Testing the textbook uncertainty estimate for a linear-plus-quadratic potential in two dimensions

A particle in two dimensions has H = −∇² + V with V = r² + r/2 (ħ²/2m = 1). E₀ is its lowest energy with angular momentum ℓ = 1. The kinetic energy here is at least 4/⟨r²⟩. Let C be the minimum over s > 0 of F = 4/s² + V(s). Prove or refute the claim E₀ ≥ C.

Bounds, including those on C, are rounded outwards (lower ones down, upper ones up). Gaps and percentages come from the rounded numbers as printed.

Writing ψ = re^(iθ)f(r) makes f a radial function in 4 dimensions, with ∇²f = f″ + 3f′/r and weight r³.

Jensen's inequality would settle it if V were convex in r², but r/2 is concave in it. Here F = s² + s/2 + 4/s², and
  s²(F − 75/16) = s⁴ + s³/2 − 75s²/16 + 4 = s(s − 27/20)²(s + 16/5) + (213/100)(s − 486/355)² + 353/44375 ≥ 0
while F(4/3) = 16/9 + 2/3 + 9/4 = 169/36 < 4.695. So C is at most that, and at least 75/16 > 4.687.

The state f = e^(−a²r²/2) has ⟨rⁿ⁺²⟩/⟨rⁿ⟩ = (n + 4)/(2a²) and ⟨r⟩ = 3√π/(4a), and kinetic energy 2a². So ⟨H⟩ = 2a² + 2/a² + 3√π/(8a), which has a minimum near a = 1.04, and a = 1 gives E₀ ≤ 2 + 2 + 3√π/8 = 4 + 3√π/8 < 4.665. That is less than C, so the claim is false.

A valid lower bound. For real W(r), integrating ‖f′ + Wf‖² by parts gives H = A†A + U, with A = d/dr + W and U = V + div W − W², where div W = W′ + 3W/r (it is enough to treat f that vanish near r = 0). As A†A ≥ 0, E₀ ≥ inf U, and a number lies under U if the difference can be written with no negative term. With W = br + a, U = (1 − b²)r² + (1/2 − 2ab)r + 4b − a² + 3a/r, and inf U is largest near a = 0.119 and b = 1.00. For W = r + 1/10,
  div W = 4 + 3/(10r) and W² = r² + r/5 + 1/100
  U = 3r/10 + 399/100 + 3/(10r)
  r(U − 459/100) = 3r²/10 − 3r/5 + 3/10 = (3/10)(r − 1)² ≥ 0
so E₀ ≥ 459/100 = 4.59.

So 4.590 ≤ E₀ ≤ 4.665, a gap of 1.6% of the height above the bottom of the well. Numerically (uncertified) E₀ ≈ 4.6511. On the same scale the lower bound misses it by 1.3%, and the upper by 0.30%. C ≈ 4.6921 lies above the numerical E₀ by 0.88% of that scale.